Valence bonds for a Heisenberg magnet on a bow tie

Site i has spin sᵢ and spin vector Sᵢ (ħ = 1). Enclose the lowest level E₀ of total spin 1/2, for
  (a) H = 3S₁·S₂ + S₁·S₃ + S₂·S₃ + S₃·S₄ + S₃·S₅ + 3S₄·S₅, with all spins 1/2
  (b) H = −S₁·S₂ + S₁·S₃ + S₂·S₃ + S₃·S₄ + S₃·S₅ − S₄·S₅, with all spins 1/2
  (c) H = 4S₁·S₂ + S₁·S₃ + 3S₂·S₃ + 3S₃·S₄ + S₃·S₅ + 4S₄·S₅, with all spins 1/2

Bounds, including those on percentages, are rounded outwards (lower ones down, upper ones up). Percentages come from the rounded numbers as printed.

(a) Let (i j) be the singlet ↑ᵢ↓ⱼ − ↓ᵢ↑ⱼ, and let the unpaired spin point up. A basis is a = (1 2)(3 4), b = (2 3)(4 5), c = (1 2)(4 5), d = (1 4)(2 3), e = (2 5)(3 4). The operator Tᵢⱼ = ½ − 2Sᵢ·Sⱼ is 1 minus the swap, and crossed bonds reduce by (1 3)(2 4) = (1 2)(3 4) + (1 4)(2 3) and (1 3)↑₂ = (1 2)↑₃ + (2 3)↑₁. It turns a, b, c, d, e into
  T₁₂: 2a, −c, 2c, −a, −a
  T₁₃: a + d, b + c, b + c, a + d, −a − b − c − d
  T₂₃: −d, 2b, −b, 2d, −b
  T₃₄: 2a, −e, −a, −a, 2e
  T₃₅: a + c, b + e, a + c, −a − b − c − e, b + e
  T₄₅: −c, 2b, 2c, −b, −b
Here H = 5/2 + K/2 with K = −3T₁₂ − T₁₃ − T₂₃ − T₃₄ − T₃₅ − 3T₄₅, and
  Ka = −10a + 2c
  Kb = −10b + 2c
  Kc = −14c
  Kd = 4a + 4b + c − 3d + e
  Ke = 4a + 4b + c + d − 3e

The characteristic polynomial is x⁵ + 40x⁴ + 592x³ + 3952x² + 11440x + 11200 = (x + 2)(x + 4)(x + 10)²(x + 14). The lowest root is −14. Hence E₀ = −9/2 = −4.5. The best single pairing, (1 2)(4 5), has −9/2, and is exact.

(b) Here H = 1/2 + K/2 with K = T₁₂ − T₁₃ − T₂₃ − T₃₄ − T₃₅ + T₄₅, and
  Ka = −2a − 2c
  Kb = −2b − 2c
  Kc = 2c
  Kd = c − 3d + e
  Ke = c + d − 3e

The characteristic polynomial is x⁵ + 8x⁴ + 16x³ − 16x² − 80x − 64 = (x − 2)(x + 2)³(x + 4). The lowest root is −4. Hence E₀ = −3/2 = −1.5. The best single pairing, (1 4)(3 5), has −3/4, so resonance supplies about 50% of E₀. An eigenvector is −d + e.

(c) Here H = 4 + K/2 with K = −4T₁₂ − T₁₃ − 3T₂₃ − 3T₃₄ − T₃₅ − 4T₄₅, and
  Ka = −16a + 3c + 2d
  Kb = −16b + 3c + 2e
  Kc = 2a + 2b − 18c
  Kd = 7a + 5b + c − 7d + e
  Ke = 5a + 7b + c + d − 7e

The characteristic polynomial is x⁵ + 64x⁴ + 1540x³ + 17120x² + 85728x + 150784 = (x² + 24x + 124)(x³ + 40x² + 456x + 1216). At x = −21.19 − u, x³ + 40x² + 456x + 1216 is −(u³ + 23.57u² + 107.8483u + 0.647…), which has no zero for u ≥ 0, and at x = −21.18 it has the other sign, about 0.43. The factor x² + 24x + 124 first vanishes at −12 − 2√5 ≈ −16.47. So the lowest root lies between −21.19 and −21.18. Hence −6.595 ≤ E₀ ≤ −6.59. The best single pairing, (1 2)(4 5), has −6, so resonance supplies between 8.9% and 9.1% of E₀.